Quantum energy of scalar vibrations on the edge-decorated honeycomb lattice at T = 1/4

The infinite edge-decorated honeycomb lattice has sites A to E in each cell (r₁,r₂). The bonds are A–B, A–C, A–E(0,−1), B–D(−1,0), C–D, D–E and their translates, where a bare letter means cell 0. Each site has one displacement u, with mass 1 on A, D and 2 on B, C, E. Bonds have energy ½κ(u − u′)², with κ = 1 on every bond. With ħ and Boltzmann's constant 1, bound W, the excess of the quantum over the classical mean energy per mode.

Bounds are rounded outwards (lower ones down, upper ones up), and the gaps between them come from the printed numbers.

W is the mean of g = T(y coth y − 1), y = 2√x, over the eigenvalues x = ω² of D, the matrix of force constants with each row divided by the mass of its site. As a sum of 2Tx/(x + ν²) over Matsubara frequencies ν, g(x) has derivatives of alternating sign. The absolute entries of D map the site weights (3, 1, 1, 3, 1) to (12, 4, 4, 12, 4), at most 4 times as much, so x ≤ 4.

Each of the two sites A and D has three springs to mass 2, so Dᵢᵢ = 3 and (D²)ᵢᵢ = 3² + 3×1/2 = 21/2.
Each of the three sites B, C and E has two springs to mass 1, so Dᵢᵢ = 1 and (D²)ᵢᵢ = 1² + 2×1/2 = 2.

For k = 0, 1, …, the moments mₖ = ⟨xᵏ⟩ begin 1, 9/5, 27/5, 93/5, 333/5, 1209/5, 4422/5, 16263/5. The means of (4 − x)xᵏ begin 11/5, 9/5, 3, 39/5, 123/5, 414/5.

A Gauss, Radau or Lobatto rule replaces the spectrum by a few weighted nodes with the same moments up to order K, fixing none, one or both ends of x's range as nodes. The others are the roots of a polynomial that is orthogonal under the weight which vanishes at those ends. The rule integrates a Hermite interpolant of g, whose remainder has one sign, so rules with a node at 0 give lower bounds and the others upper bounds.
K = 1: Lobatto gives (11/20) g(0) + (9/20) g(4), so W ≥ 0.337.
   Gauss gives g(9/5), so W ≤ 0.428.
K = 2: Radau gives (2/5) g(0) + (3/5) g(3), so W ≥ 0.370.
   Radau gives (121/175) g(9/11) + (54/175) g(4) ≈ 0.157 + 0.232, so W ≤ 0.389.
K = 3: Lobatto gives (7/25) g(0) + (81/175) g(5/3) + (9/35) g(4) ≈ 0 + 0.1865 + 0.1930, so W ≥ 0.3795.
   Gauss, from the roots of 9x² − 37x + 18, gives 0.58566 g((37 − √721)/18) + 0.41434 g((37 + √721)/18) ≈ 0.09642 + 0.28702, so W ≤ 0.3835.
K = 4: Radau, from the roots of 6x² − 27x + 19, gives (14/95) g(0) + 0.46932 g((27 − √273)/12) + 0.38331 g((27 + √273)/12) ≈ 0 + 0.11263 + 0.26953, so W ≥ 0.38216.
   Radau, from the roots of 2x² − 7x + 3, gives (96/175) g(1/2) + (7/25) g(3) + (6/35) g(4) ≈ 0.081174 + 0.172963 + 0.128686, so W ≤ 0.38283.
K = 5: Lobatto, from the roots of 7x² − 29x + 18, gives (7/60) g(0) + 0.478236 g((29 − √337)/14) + 0.29795 g((29 + √337)/14) + (3/28) g(4) ≈ 0 + 0.10207 + 0.19986 + 0.08043, so W ≥ 0.38236.
   Gauss, from the roots of 7x³ − 39x² + 53x − 15, gives 0.43968 g(0.38409) + 0.19718 g(1.5222) + 0.3631443 g(3.665163) ≈ 0.05126 + 0.07410 + 0.25716, so W ≤ 0.38252.
K = 6: Radau, from the roots of 10x³ − 72x² + 149x − 73, gives (38/365) g(0) + 0.474586 g(0.708807) + 0.111380665 g(2.76093257) + 0.3099235 g(3.730261) ≈ 0 + 0.0953971 + 0.0649308 + 0.2220748, so W ≥ 0.382402.
   Radau, from the roots of 42x³ − 196x² + 185x − 33, gives 0.270375 g(0.233044) + 0.335864 g(0.974749) + 0.30573 g(3.4589) + (114/1295) g(4) ≈ 0.019804 + 0.088348 + 0.208202 + 0.066082, so W ≤ 0.382436.

Gaps are relative to the last row's midpoint, W ≈ 0.382.
K | W ≥ | W ≤ | gap/W
6 | 0.382402 | 0.382436 | 0.0089%
7 | 0.3824191 | 0.3824264 | 0.0019%
8 | 0.3824242 | 0.3824255 | 0.00034%
9 | 0.38242463 | 0.38242489 | 6.8×10⁻⁵%
These rules and 20 exact moments took 0.08 s. The Wigner–Kirkwood series begins 3/5 − 12/25 + 992/1575 − 2368/2625 ≈ −0.1523, with growing terms from the second on. At K = 8, knowing only x ≤ 8 gives W ≤ 0.3824259, and having no ceiling W ≤ 0.3824264, which multiply the gap by 1.3 and 1.7.

Taking diagonal elements on C alone, with moments 1, 1, 2, 6, 21, 77, …, bounds its kinetic energy per coordinate: 0.246482787 ≤ ⟨p²/2m⟩ ≤ 0.246482876, where classically it is 1/8.